First hole band in a continuum model of twisted bilayer MoSe₂ at 4.5°

Take a moiré period of 4.2 nm and a mass of 0.6 mₑ, rounded so that a wave p = (h, j), in reciprocal vectors 60° apart, costs 189|p|² = 189(h² + hj + j²) meV. Summing over g = (1, 0), (−1, 1), (0, −1), and with illustrative couplings, one valley's holes see −22 Σ cos(g·r + 75°) in layer 1 and −22 Σ cos(g·r − 75°) in layer 2. Tunnelling out of layer 2 multiplies by −24 Σ exp(iq·r), over q = (−1/3, −1/3), (2/3, −1/3), (−1/3, 2/3). Bloch vector k has p = k + G + K in layer 1 and k + G − K in layer 2, with K = (1/3, 1/3). G is any reciprocal vector. With bands E₁(k) ≤ E₂(k) ≤ …, bound the first one's width W and the gap Δ = min E₂ − max E₁, and test whether the band is topological.

Bounds not marked as approximate are rounded outwards (lower ones down, upper ones up), scaled squared distances up and margins down. Percentages and bounds on W and Δ come from the printed numbers.

The potential is at least −46.7 and the tunnelling at most 72 in norm, so H ≥ 189|p|² − 118.7. Using that on the waves beyond a cutoff, in the Schur complement, gives a lower matrix to set against Ritz's. At Γ and ±K, combine each wave with its turns by 120°, which takes (1, 0) to (−1, 1), and by 240°, weighted by 1, ωᵐ and ω²ᵐ, with ω = exp(2πi/3). H conserves this rotation index m, and the waves with |p|² ≤ 1/3 give these small matrices:

k | m | layer: diagonal entry | size of coupling | lowest level ≤ | with more waves
Γ | 0 | 1: 63 − 22 cos 75° ≈ 57.31; 2: 63 − 22 cos 75° ≈ 57.31 | 48 | 9.4 | [5.1, 5.2]
Γ | 1 | 1: 63 − 22 cos 195° ≈ 84.25; 2: 63 − 22 cos 195° ≈ 84.25 | 24 | 60.3 | [49.5, 49.6]
Γ | 2 | 1: 63 − 22 cos 315° ≈ 47.44; 2: 63 − 22 cos 315° ≈ 47.44 | 24 | 23.5 | [22.5, 22.6]
K | 0 | 1: 63 − 22 cos 75° ≈ 57.31; 2: 0 | 24√3 | −21.8 | [−26.4, −26.3]
K | 1 | 1: 63 − 22 cos 315° ≈ 47.44 | – | 47.5 | [38.7, 38.8]
K | 2 | 1: 63 − 22 cos 195° ≈ 84.25 | – | 84.3 | [68.9, 69.0]

Inversion with the layers swapped gives −K the levels of K, with the same m. In the whole zone |k| ≤ 1/√3, and one lower matrix serves for all levels below 40 if the omitted waves lie higher:

waves | omitted waves at least | upper − lower for E₁ and E₂ at the corners
24 | 189(√(13/3) − 1/√3)² − 118.7 ≈ 309 | up to about 0.38
42 | 189(√(19/3) − 1/√3)² − 118.7 ≈ 592 | up to about 0.0029

The symmetry k → −k, the rotations and a mirror with complex conjugation leave 1/12 of the zone, a triangle with corners Γ = (0, 0), M = (1/2, 0) and K = (1/3, 1/3). Cut it into cells, and let μ ≤ E₁ be the lower matrix's least eigenvalue. For any point c, μ − 189|k − c|² is concave in k, so its least value at the corners bounds the whole cell. With rounded entries, four triangles give E₁ ≥ −27.4:

corners | μ there | c | 189 × squared distance to c | least difference
Γ, M, (1/6, 1/6) | 5.1, −22.6, −16.4 | (0.4, 0) | 30.3, 1.9, 8.2 | −25.2
(1/6, 1/6), (1/3, 1/12), K | −16.4, −20.9, −26.4 | (0.33, 0.27) | 10.3, 6.5, 0.9 | −27.4
(1/3, 1/12), (5/12, 1/6), K | −20.9, −24.6, −26.4 | (0.33, 0.27) | 6.5, 1.8, 0.9 | −27.4
(1/3, 1/12), M, (5/12, 1/6) | −20.9, −22.6, −24.6 | (0.44, 0.13) | 3.6, 2.5, 0.2 | −25.1

From above, freeze each cell's lowest state at its centre. Its energy is convex in k, so the corners prove E₁ ≤ 11.6:

corners | frozen state's energy there
Γ, (1/4, 0), (1/12, 1/12) | 11.6, −10.4, −3.3
(1/12, 1/12), (1/4, 0), (1/6, 1/6) | −3.4, −10.8, −15.0
(1/6, 1/6), M, K | −14.4, −17.2, −23.3
(1/4, 0), M, (1/6, 1/6) | −12.1, −20.6, −12.7

E₂ is bounded from below like E₁, after adding to the lower matrix a large multiple of the projector on the centre's lowest state, which has rank one. Conversely, E₁ ≤ −26.370 at K, E₁ ≥ 5.183 at Γ and E₂ ≤ 21.805 at M, so Δ ≤ 16.622 and W ≥ 31.553. The slack is the distance to that, as a share of it. Now bisect the worst cell repeatedly, each half keeping its parent's bound if that is better. Here the corner values and distances aren't rounded.

triangles, at most | min E₁ ≥ | max E₁ ≤ | min E₂ ≥ | W ≤ | slack | time
4 | −27.3 | 11.6 | 17.7 | 38.9 | 23% | 0.1 s
16 | −26.382 | 5.188 | 21.533 | 31.570 | 0.054% | 0.6 s
64 | −26.382 | 5.188 | 21.803 | 31.570 | 0.054% | 1.4 s

So 31.553 ≤ W ≤ 31.570 and 16.615 ≤ Δ ≤ 16.622 meV. The band is isolated, with Δ/W ≥ 0.52, and has m = 0, 0 and 0 at Γ, K and −K. Up to sign, their sum is the Chern number modulo 3, so that is a multiple of 3, perhaps zero.

As the phase varies from its 75°, these are the lowest state's m and the least margin by which it lies below the next:

phase | Γ | K | −K
10° | 0, by 56 | 0, by 94 | 0, by 94
40° | 0, by 41 | 0, by 82 | 0, by 82
70° | 0, by 20 | 0, by 67 | 0, by 67
100° | 0, by 1.0 | 0, by 56 | 0, by 56
130° | 2, by 11 | 0, by 52 | 0, by 52
160° | 2, by 11 | 0, by 56 | 0, by 56

So bands 1 and 2 touch at Γ between 100 and 130°.